SiF₃ torsion in trifluoro(fluoromethyl)silane: the A–E splitting

The SiF₃ group of trifluoro(fluoromethyl)silane (SMILES FC[Si](F)(F)F) turns about its Si–C bond. In cm⁻¹, on 2π-periodic functions,

H = −1 d²/dφ² + V, V = 576(1 − cos 3φ)/2.

V was fitted to MP2/def2-TZVP energies along a relaxed scan, and F = 1 comes from the reduced moment of inertia; the rounded numbers define H.

H mixes the waves exp(imφ) only within a class of m modulo 3. Let E_A and E_E be the lowest levels for m ≡ 0 and m ≡ 1, and bound δ = E_E − E_A. All claims are about this model, not about experiment.

Bounds, including derived ones, are rounded outwards (lower ones down, upper ones up). Widths, ratios and the difference of two Ritz values come from the printed numbers.

With c = cos 3φ, V = 288 − 288c ≥ 0. The positive function exp(bc) has local energy Hψ/ψ = V + 9(bc − b²(1 − c²)). At b = 3.87 that is 153.2079 − 253.17c + 134.7921c², least at c = 0.939, so by Barta's inequality both levels are at least 34.33.

In plane waves the diagonal is 1m² + 288, and m is coupled to m ± 3 by −144. For E_E keep the 9 waves m = −11, −8, −5, −2, 1, 4, 7, 10, 13, whose diagonal entries are 409, 352, 313, 292, 289, 304, 337, 388, 457. The lowest eigenvector of this block is about (0.079, 0.205, 0.370, 0.508, 0.533, 0.429, 0.266, 0.126, 0.043), and gives E_E ≤ 35.91.

Since V ≥ 0 and E_E ≤ 36, on the omitted waves H − E_E is at least the diagonal matrix m² − 36, which is 160 at m = −14 and 220 at m = 16, and larger beyond. Eliminating them (a Schur complement) therefore takes at most Σₘ H_am H_mb/(m² − 36) from the block, as a matrix in a and b. The corners lose 144²/160 = 129.60 at m = −11 and 144²/220 = 94.255 at m = 13. With 34.25 subtracted from its diagonal, the lowered block has the positive pivots 245.2, 233.2, 189.8, 148.5, 115.1, 89.63, 71.39, 63.29, 0.87. So E_E ≥ 34.25.

Keeping more waves of least |m| in each class gives (fewer than 3 do not bound δ, and are left out):

waves | E_A | E_E | δ | width/final δ | time
3 | ≤ 88.9 | ≤ 89.8 | no bound | – | 2 ms
5 | [−352, 49] | [−1113, 50] | [−1162, 402] | 1.3×10¹⁴ | 20 ms
7 | [19, 39] | [−2, 39] | [−41, 20] | 5.1×10¹² | 40 ms
9 | [34.67, 35.82] | [34.25, 35.91] | [−1.6, 1.3] | 2.4×10¹¹ | 50 ms
11 | [35.390, 35.464] | [35.36, 35.48] | [−0.11, 0.09] | 1.7×10¹⁰ | 70 ms
13 | [35.4267, 35.4304] | [35.4257, 35.4315] | [−0.0047, 0.0048] | 7.9×10⁸ | 90 ms
15 | [35.42822, 35.42835] | [35.42818, 35.42841] | [−0.00017, 0.00019] | 3.0×10⁷ | 100 ms
17 | [35.4282668, 35.4282700] | [35.4282659, 35.4282719] | [−4.1×10⁻⁶, 5.1×10⁻⁶] | 770000 | 100 ms
19 | [35.428267720, 35.428267776] | [35.42826770, 35.42826783] | [−0.8×10⁻⁷, 1.1×10⁻⁷] | 16000 | 200 ms
21 | [35.42826773380, 35.42826773454] | [35.4282677336, 35.4282677353] | [−1.0×10⁻⁹, 1.5×10⁻⁹] | 210 | 300 ms
23 | [35.4282677339579, 35.4282677339653] | [35.428267733967, 35.428267733986] | [0.1×10⁻¹¹, 2.9×10⁻¹¹] | 2.3 | 200 ms
25 | [35.428267733959296, 35.428267733959351] | [35.42826773397128, 35.42826773397144] | [1.192×10⁻¹¹, 1.215×10⁻¹¹] | 0.019 | 300 ms
27 | [35.42826773395930479, 35.42826773395930511] | [35.42826773397130772, 35.42826773397130865] | [1.20026×10⁻¹¹, 1.20039×10⁻¹¹] | 0.00011 | 300 ms
29 | [35.42826773395930483, 35.42826773395930484] | [35.42826773397130786, 35.42826773397130787] | [1.200302×10⁻¹¹, 1.200304×10⁻¹¹] | 1.7×10⁻⁶ | 400 ms

With 3 waves the omitted floor, 36 at |m| = 6, is not above the rounded upper bound 88.9, so E_A has no Schur bound. Barta's bound misses E_A by 1.1, or 9.2×10¹⁰ times δ, and the Schur bound overtakes it with 9 waves. The two levels' brackets separate with 23 waves. The difference of two Ritz values is no bound: with 21 waves it is 7.6×10⁻¹⁰. For trifluoro(fluoromethyl)silane the splitting is 0.35984 to 0.35985 Hz, 1.20×10⁻¹¹ of the free rotor's value 1 cm⁻¹.

Changing one thing at a time:

change | waves | E_A | δ | lower end/1.200302×10⁻¹¹
coefficient 576 lowered to 490 | 27 | [32.631, 32.632] | [1.273×10⁻¹⁰, 1.274×10⁻¹⁰] | 10.6
coefficient 576 raised to 660 | 29 | [37.964, 37.965] | [1.398×10⁻¹², 1.399×10⁻¹²] | 0.116

Here H is Mathieu's operator with q = 576/9 ≈ 64.0000. The deep-well formula 54·√(2/π)·q^(3/4)·exp(−4√q) gives 1.235×10⁻¹¹, which is 1.03 times the certified 1.200302×10⁻¹¹.

Gaps and ratios use the printed bounds unless stated. Intermediate decimals and uncertified values are each rounded from full precision. The final splitting is the row with 29 waves.